A one-dimensional mixture of two Bose gases and one Fermi gas with contact repulsion

Spinless particles fill an infinite line, with ħ = 1, total density 1 and pair potentials λc δ(x − x′). We bound the ground-state energy per particle, E, at λ = 0.05, 0.1, 0.5 and 10.

Species | Density | Mass | c with A | c with B | c with C
A (boson) | 0.2 | 1 | 4 | 3 | 2
B (boson) | 0.4 | 5 | 3 | 4 | 3
C (fermion) | 0.4 | 1 | 2 | 3 | –

Bounds on E and e(γ) are rounded outwards (lower ones down, upper ones up). Gaps come from the printed numbers.

A Lieb–Liniger gas of density n, inverse mass μ and coupling g has the energy density μn³e(γ)/2, with γ = g/(μn). Here e rises from γ at weak coupling to π²/3, and is enclosed from its integral equation, at the unrounded γ. The lowest state of any symmetry is bosonic, so this is a lower bound for any set of species that share μ and g. Split H into such pieces, where the μ's of those that hold a species add to at most its 1/mass, and the g's of those that hold a pair to at most its λc. The pieces' energies add to a lower bound. Like fermions never meet, so their coupling counts as ∞.

λ | Piece | n | μ | g | γ | e(γ) ≥ | Energy
0.05 | ABC | 1 | 0.07 | 0.1 | 1.43 | 0.83279 | 0.02915
0.05 | AB | 0.6 | 0.105 | 0.05 | 0.794 | 0.53374 | 0.00605
0.05 | BC | 0.8 | 0.025 | 0.05 | 2.50 | 1.2117 | 0.00775
0.05 | A | 0.2 | 0.825 | 0.05 | 0.303 | 0.23814 | 0.00079
0.05 | C | 0.4 | 0.905 | ∞ | ∞ | 3.2898 | 0.09527
So E ≥ 0.1390.
0.1 | ABC | 1 | 0.11 | 0.2 | 1.82 | 0.9853 | 0.0542
0.1 | AB | 0.6 | 0.058 | 0.1 | 2.87 | 1.318 | 0.0083
0.1 | BC | 0.8 | 0.032 | 0.1 | 3.91 | 1.564 | 0.0128
0.1 | A | 0.2 | 0.832 | 0.1 | 0.601 | 0.4263 | 0.0014
0.1 | C | 0.4 | 0.858 | ∞ | ∞ | 3.289 | 0.0903
So E ≥ 0.167.
0.5 | ABC | 1 | 0.165 | 1 | 6.06 | 1.926 | 0.1589
0.5 | BC | 0.8 | 0.035 | 0.5 | 17.9 | 2.667 | 0.0239
0.5 | A | 0.2 | 0.835 | 1 | 5.99 | 1.916 | 0.0064
0.5 | C | 0.4 | 0.8 | ∞ | ∞ | 3.289 | 0.0842
So E ≥ 0.273. Unused coupling: AB 0.5, BB 0.5.
10 | ABC | 1 | 0.2 | 8.5 | 42.5 | 3.001 | 0.3001
10 | AC | 0.6 | 0.8 | 11.5 | 24.0 | 2.805 | 0.2424
So E ≥ 0.542. Unused coupling: AA 20, AB 21.5, BB 31.5, BC 21.5.

From above, a group of species shares one Lieb–Liniger wavefunction, with μ averaged over its particles and g over its pairs. Groups that overlap are independent, and add the mean field λc n n′ for each two of their species. Separate domains divide the line; n is then the density inside one, and its energy is weighted by its share.

λ | Group | Domain (share) | n | μ | g | γ | e(γ) ≤ | Energy
0.05 | A | 1 (1) | 0.2 | 1 | 0.2 | 1.00 | 0.6393 | 0.00256
0.05 | B | 1 (1) | 0.4 | 0.2 | 0.2 | 2.50 | 1.212 | 0.00776
0.05 | C | 1 (1) | 0.4 | 1 | ∞ | ∞ | 3.290 | 0.10528
Mean field adds 0.04400, so E ≤ 0.1596.
0.1 | AB | 1 (1) | 0.6 | 7/15 | 16/45 | 1.27 | 0.7647 | 0.0385
0.1 | C | 1 (1) | 0.4 | 1 | ∞ | ∞ | 3.290 | 0.1053
Mean field adds 0.0640, so E ≤ 0.208.
0.5 | A | 1 (0.7) | 2/7 | 1 | 2 | 7.00 | 2.043 | 0.0167
0.5 | C | 1 (0.7) | 4/7 | 1 | ∞ | ∞ | 3.290 | 0.2149
0.5 | B | 2 (0.3) | 4/3 | 0.2 | 2 | 7.50 | 2.097 | 0.1491
Mean field adds 0.1143, so E ≤ 0.495.
10 | A | 1 (0.23) | 20/23 | 1 | 40 | 46.0 | 3.023 | 0.2286
10 | B | 2 (0.28) | 10/7 | 0.2 | 40 | 140 | 3.198 | 0.2611
10 | C | 3 (0.49) | 40/49 | 1 | ∞ | ∞ | 3.290 | 0.4385
So E ≤ 0.929.

Method | λ = 0.05 | λ = 0.1 | λ = 0.5 | λ = 10
E ≥, pieces of one species (0.02 s per λ) | 0.1155 | 0.120 | 0.132 | 0.139
E ≥, pieces of up to two species (0.05 s) | 0.1305 | 0.151 | 0.234 | 0.426
E ≥, pieces of up to three species (0.06 s) | 0.1390 | 0.167 | 0.273 | 0.542
E ≤, all independent | 0.1596 | 0.209 | 0.573 | 8.940
E ≤, one group | 1.1186 | 1.119 | 1.119 | 1.119
E ≤, all apart | 0.3020 | 0.383 | 0.642 | 0.929
E ≤, best grouping | 0.1596 | 0.208 | 0.495 | 0.929
best gap/upper bound | 13% | 20% | 45% | 42%